Ring puckering of 2-thietanone

Let x measure the puckering of the four-membered ring in 2-thietanone (SMILES O=C1CCS1), as mass-weighted distance from planarity along a relaxed path, in units of 1.5 √u Å. In cm⁻¹, on the whole line,

H = −7.49 d²/dx² + V, V = 349x² + 98.9x⁴.

V was fitted to MP2/def2-TZVP energies for |x| ≤ 1.3 (rms error 0.8 cm⁻¹); the rounded numbers define H. Bound the lowest even and odd levels, E₀ and E₁, and their difference δ. All claims are about this model, not about experiment.

Bounds, including derived ones and any figure marked "at most", are rounded outwards (lower ones down, upper ones up). Widths, ratios and the percentage come from the printed numbers.

V has a single minimum, at x = 0, with harmonic quantum 102.3. A tangent to V as a function of x² is an oscillator that lies under it:

V ≈ −0.4846 + 362.846x² + 98.9(x² − 0.07)².

Dropping the last term gives E₀ ≥ 51.647, from −0.4846 + √(7.49·362.846). That falls short of the best upper bound below by 1.8% of the zero-point energy, 52.62. The tangent at x² = 0.2 gives E₁ ≥ 157.885, from −3.9560 + 3√(7.49·388.56).

Bazley and Fox keep part of what was dropped: R² ≥ RPR for any projector P. For that take

V = −320.436 + 705.04x² + 98.9(x² − 1.8)².

Its oscillator has states |n⟩ at −320.436 + 72.6688(2n + 1), and R = x² − 1.8 has ⟨n|R|n⟩ = 0.05154(2n + 1) − 1.8 and ⟨n + 2|R|n⟩ = 0.05154√((n + 1)(n + 2)). The rest of V is 98.9R². With P on the first N states of a given parity, only finitely many levels move. For N = 1, R|0⟩ = −1.748|0⟩ + 0.07288|2⟩, so the even block is

[54.583, −12.603; −12.603, 43.433],

with lowest eigenvalue at least 35.22; the first unmoved even level is 333.6. The smaller of the two bounds E₀, and is still below the tangent bound. Upper ends in the table are Ritz values in the same N + 1 states.

N | E₀ | E₁ | δ | width/final δ | time
1 | [35, 53] | [153.6, 160.8] | [100, 126] | 0.24 | 7 ms
2 | [52.6107, 52.6192] | [160.546, 160.602] | [107.926, 107.992] | 0.00061 | 9 ms
3 | [52.61847, 52.61914] | [160.5988, 160.6019] | [107.9796, 107.9835] | 3.6×10⁻⁵ | 9 ms
4 | [52.6191241, 52.6191259] | [160.6017749, 160.6017774] | [107.98264, 107.98266] | 1.9×10⁻⁷ | 8 ms
5 | [52.61912562, 52.61912578] | [160.6017758, 160.6017773] | [107.98265, 107.98266] | 9.3×10⁻⁸ | 10 ms

The two brackets separate at N = 1. At N = 2 the lower bound on E₀ is off by at most 0.0085 and the upper one by at most 7.5×10⁻⁵. The last row also gives E₂ in [273.74552, 273.74554] and E₃ in [391.48114, 391.48125]. So the fundamental of 2-thietanone is 1.056 times the harmonic one, and the next spacing, in [113.143742, 113.143765], is provably larger than δ.

With the same V and other masses, and R chosen afresh for each:

change | kinetic coefficient | N | E₀ | δ | lower end/107.98265
D for H throughout | 5.34 | 5 | [44.2435, 44.2436] | [90.483, 90.484] | 0.838
T for H throughout | 4.27 | 5 | [39.4665, 39.4666] | [80.548, 80.549] | 0.746

Gaps and ratios use the printed bounds unless stated. Intermediate decimals and uncertified values are each rounded from full precision. The final bounds are the row N = 5, and the worked block is the row N = 1.